A sum of squares for a compass model in a field on an infinite comb

Each site has a spin ½ with Pauli matrices X, Y, Z, and a string is a product of these. H is the sum of h over all shifts of the site numbers by multiples of 2. Enclose the ground-state energy per cell, e₀, for
  (a) h = 2X₁X₂ − Z₁Z₃ − 2Y₁ − Y₂
  (b) h = −4X₁X₂ − 4Z₁Z₃ − X₁ − X₂

Bounds are rounded outwards (lower ones down, upper ones up). Unless stated otherwise, percentages come from the rounded numbers as printed.

(a) Giving each term its own lowest eigenvalue, e₀ ≥ −6. The aim is to write the energy as a constant plus squares A†A, whose means cannot be negative. H is unchanged by shifts. Average the ground state over them, and write ≃ between operators that then have equal means. In A†A, two strings with real coefficients leave a cross term only if they commute, and a relative factor i reverses that. Take
  A₁ = 2 − 12Z₃Z₅ − 9iX₃Z₅ − 6iY₃X₄Z₅ + 3Z₁Z₅
    A₁†A₁ = 274 − 48Z₃Z₅ + 12Z₁Z₅ − 216Y₃ + 144X₃X₄ − 72Z₁Z₃ ≃ 274 − 120Z₁Z₃ + 12Z₁Z₅ − 216Y₁ + 144X₁X₂
  A₂ = 3 + 6X₁X₂ − 5iX₁Z₂
    A₂†A₂ = 70 + 36X₁X₂ − 60Y₂
  A₃ = 3 + 2X₁X₂ − 2Y₁ − Z₁Z₅
    A₃² = 18 + 12X₁X₂ − 12Y₁ − 6Z₁Z₅
Let W = A₁†A₁ + 2A₂†A₂ + 2A₃², and compare it with the energy term by term:
operator | coefficient in W | in 120h
X₁X₂ | 144 + 2·36 + 2·12 = 240 | 240
Z₁Z₃ | −120 | −120
Y₁ | −216 + 2·(−12) = −240 | −240
Y₂ | 2·(−60) = −120 | −120
Z₁Z₅ | 12 + 2·(−6) = 0 | 0
1 | 274 + 2·70 + 2·18 = 450 | 0
So 120h ≃ W − 450. As ⟨W⟩ ≥ 0, e₀ ≥ −15/4 = −3.75.

For an upper bound, take the state (unnormalized, with Z = 1 on ↑), repeated every two sites:
  2|↑↑⟩ + i|↑↓⟩ + i|↓↑⟩ − 2|↓↓⟩ on sites 1 and 2, with ⟨Y₁⟩ = ⟨Y₂⟩ = 4/5, ⟨Z₁⟩ = 0, ⟨X₁X₂⟩ = −3/5
A term's mean is the product of its parts' means in the blocks. This gives ⟨h⟩ = 2·(−3/5) − 2·(4/5) − 4/5 = −18/5 = −3.6.

Hence −3.75 ≤ e₀ ≤ −3.6, a gap of 4.2% of the trial energy's depth below the spectrum's mean (at 0). A ring of 12 sites gives −3.700 (uncertified). Of the unrounded lower bound's slack in that ring, in shares rounded to add up, the squares in turn hold 31%, 14%, 55%.

(b) Term by term, e₀ ≥ −10. Average as before. Take
  A₁ = 8Z₁Z₃ − 3X₃X₄ + Z₃Z₅ − 8iZ₁Y₃X₄ − 4Z₁Z₅
    A₁†A₁ = 154 + 16Z₁Z₅ − 128X₃X₄ − 64Z₃Z₅ − 56Z₁Z₃ + 8Z₁X₃X₄Z₅ ≃ 154 + 16Z₁Z₅ − 128X₁X₂ − 120Z₁Z₃ + 8Z₁X₃X₄Z₅
  A₂ = 4 − X₁X₂ − 2Z₁Z₃ − 2X₁ + iY₃X₄Z₅ − Z₁Z₅
    A₂†A₂ = 27 − 8X₁X₂ − 16Z₁Z₃ − 16X₁ − 8Z₁Z₅ + 4X₂ − 4Z₁X₃X₄Z₅ + 4Z₃Z₅ ≃ 27 − 8X₁X₂ − 12Z₁Z₃ − 16X₁ − 8Z₁Z₅ + 4X₂ − 4Z₁X₃X₄Z₅
Let W = A₁†A₁ + 2A₂†A₂:
operator | in W | in 36h
X₁X₂ | −128 + 2·(−8) = −144 | −144
Z₁Z₃ | −120 + 2·(−12) = −144 | −144
X₁ | 2·(−16) = −32 | −36
X₂ | 2·4 = 8 | −36
Z₁Z₅ | 16 + 2·(−8) = 0 | 0
Z₁X₃X₄Z₅ | 8 + 2·(−4) = 0 | 0
1 | 154 + 2·27 = 208 | 0
So 36h ≃ W − 208 − 4X₁ − 44X₂. As ⟨W⟩ ≥ 0 and no string's mean exceeds 1 in size, e₀ ≥ (−208 − 4 − 44)/36 = −64/9 ≥ −7.1112.

For an upper bound, start from the uniform mixture with X₁ = X₁X₂ = X₃ = X₃X₄ = 1, repeated every four sites. With c = cos θ and s = sin θ, U = exp(iθG/2) has U†PU = cP + i·sPG if P anticommutes with G. Apply U, with all its repeats, in turn for
  G = Z₃Y₅, c₁ = 12/13, s₁ = 5/13
  G = Y₁Z₃, c₂ = 24/25, s₂ = 7/25
Only products of the fixed strings have nonzero means in the starting state, so ⟨X₁X₂⟩ = ⟨X₁⟩ = ⟨X₃X₄⟩ = ⟨X₃⟩ = c₁c₂ = 288/325, ⟨Z₁Z₃⟩ = c₁s₂ = 84/325, ⟨X₂⟩ = ⟨X₄⟩ = 1, ⟨Z₃Z₅⟩ = s₁c₂ = 24/65. The terms of h and of its shift by 2 give e₀ ≤ [−4·(288/325) − 4·(84/325) − 288/325 − 1 − 4·(288/325) − 4·(24/65) − 288/325 − 1]/2 = −2173/325 ≤ −6.6861.

Hence −7.1112 ≤ e₀ ≤ −6.6861, a gap of 6.4% of the trial energy's depth below the spectrum's mean (at 0). A ring of 12 sites gives −6.874. The squares hold 25%, 65%, and the leftover terms 10%.